Casimir bounds for Mn₈Fe₄ as a 12-site fragment of the square lattice

Sites 1, 4, 9, 12 are Fe³⁺ (s = 5/2); sites 2, 3, 5, 6, 7, 8, 10, 11 are Mn²⁺ (s = 5/2). H = Σ J Sᵢ·Sⱼ over 14 bonds (model values, cm⁻¹):
J = 10 on 1–2, 4–5, 4–8, 5–9, 8–9, 11–12
J = 2 on 2–5, 3–6, 7–10, 8–11
J = 1 on 2–3, 5–6, 7–8, 10–11
Bound E₀, the lowest of its 2.2×10⁹ energies, by splitting H into solvable pieces.

Bounds are rounded outwards (lower ones down, upper ones up). Gaps, the slack and its shares come from the printed numbers.

If H is a sum of pieces, E₀ is at least the sum of their lowest eigenvalues. S(A) sums the spins on the sites A, so S(A)² = Σ s(s+1) + 2Σ Sᵢ·Sⱼ. Two such spins of sizes a and b, coupled to c (written a ⊗ b → c), have S(A)·S(B) = [c(c+1) − a(a+1) − b(b+1)]/2. Images are under the 4 symmetries generated by (1 12)(2 11)(3 10)(5 8)(6 7) and (4 9).

Minimizing each bond, E₀ ≥ −6×10×(5/2)×(5/2 + 1) − 4×(5/2)×(5/2 + 1) − 4×2×(5/2)×(5/2 + 1) = −630. That would need S₅·S(2,4,6,9) = −4×8.75 = −35, below its minimum −27.5.

A star is a site with some of its neighbours. A linear program shares the couplings among stars:
  2 S₅·S(2,4,9) ≥ −2×(5/2)×(15/2 + 1) = −42.5; likewise S₈·S(4,9,11)
  S₃·S(2,6) ≥ −(5/2)×(5 + 1) = −15; likewise S₁₀·S(7,11)
  8 S₅·S(4,9) ≥ −8×(5/2)×(5 + 1) = −120; likewise S₈·S(4,9)
  S₆·S(3,5) ≥ −(5/2)×(5 + 1) = −15; likewise S₇·S(8,10)
  10 S₁·S₂ ≥ −10×(5/2)×(5/2 + 1) = −87.5; likewise S₁₁·S₁₂
Pairs in several pieces get their full J: 2×1 = 2 on 3–6; 8 + 2 = 10 on 4–5 (and pairs equivalent by symmetry). So E₀ ≥ −2×42.5 − 2×15 − 2×120 − 2×15 − 2×87.5 = −560. Bicliques such as S(2,6)·S(3,5) gain nothing.

Any state's mean energy bounds E₀ from above. A collinear state with 2, 4, 6, 7, 9, 11 down satisfies every bond and gives −6×62.5 − 4×12.5 − 4×6.25 = −450. In a coupled state Sᵢ acts as gᵢS(A) (projection theorem), with g = 1 at first. Joining A to B adds the energy K times the product S(A)·S(B), where K = Σ J gᵢgⱼ over the bonds between them:
  Align S(4,9) to 5: g = 1/2.
  Align S(5,8) to 5: g = 1/2.
  S₇ with S₁₀, 5/2 ⊗ 5/2 → 0: product (0 − 8.75 − 8.75)/2 = −8.75, K = 2, energy −17.5.
  S₁ with S₂, 5/2 ⊗ 5/2 → 0: product (0 − 8.75 − 8.75)/2 = −8.75, K = 10, energy −87.5.
  S(4,9) with S(5,8), 5 ⊗ 5 → 0: product (0 − 30 − 30)/2 = −30, K = 4×10×(1/2)×(1/2) = 10, energy −300.
  S₁₁ with S₁₂, 5/2 ⊗ 5/2 → 0: product (0 − 8.75 − 8.75)/2 = −8.75, K = 10, energy −87.5.
  S₃ with S₆, 5/2 ⊗ 5/2 → 0: product (0 − 8.75 − 8.75)/2 = −8.75, K = 2, energy −17.5.
So E₀ ≤ −2×17.5 − 2×87.5 − 300 = −510, with S = 0.

method | certified E₀ | relative gap to −530.70
14 bonds | ≥ −630.00 | 19%
+ 36 stars | ≥ −560.00 | 5.5%
+ 3 bicliques | ≥ −560.00 | 5.5%
+ mixtures of S(A)², S(B)², S(A)·S(B) on pairs, ≤ 6 connected sites, stars or bicliques (0.2 s) | ≥ −560.00 | 5.5%
SDP, ⟨O†O⟩ ≥ 0 for O linear in the spins (31 moments, <0.1 s) | ≥ −630.01 | 19%
SDP, O quadratic (882 moments, 1 s) | ≥ −532.46 | 0.33%
collinear | ≤ −450.00 | 15%
coupled | ≤ −510.00 | 3.9%
matrix-product state (80 multiplets kept, S = 0, 2 s) | ≤ −530.70 | 0

Uncertified ⟨Sᵢ·Sⱼ⟩, averaged over images, in the matrix-product state (coupled state in brackets): −8.38 (−8.75) on 1–2, −4.78 (0.00) on 2–3, −4.41 (0.00) on 2–5, −8.22 (−8.75) on 3–6, −7.34 (−7.50) on 4–5, −4.73 (0.00) on 5–6. The last split's slack, −530.7 + 560 = 29.3, divides among its pieces by how far their means in that state (from unrounded correlations) exceed their minima:
piece | mean | minimum | share with images
2 S₅·S(2,4,9) | −38.2 | −42.5 | 29%
10 S₁·S₂ | −83.8 | −87.5 | 25%
8 S₅·S(4,9) | −117.44 | −120 | 17%
S₆·S(3,5) | −12.95 | −15 | 14%
S₃·S(2,6) | −13.0 | −15 | 14%
Rounding makes the shares total 99%.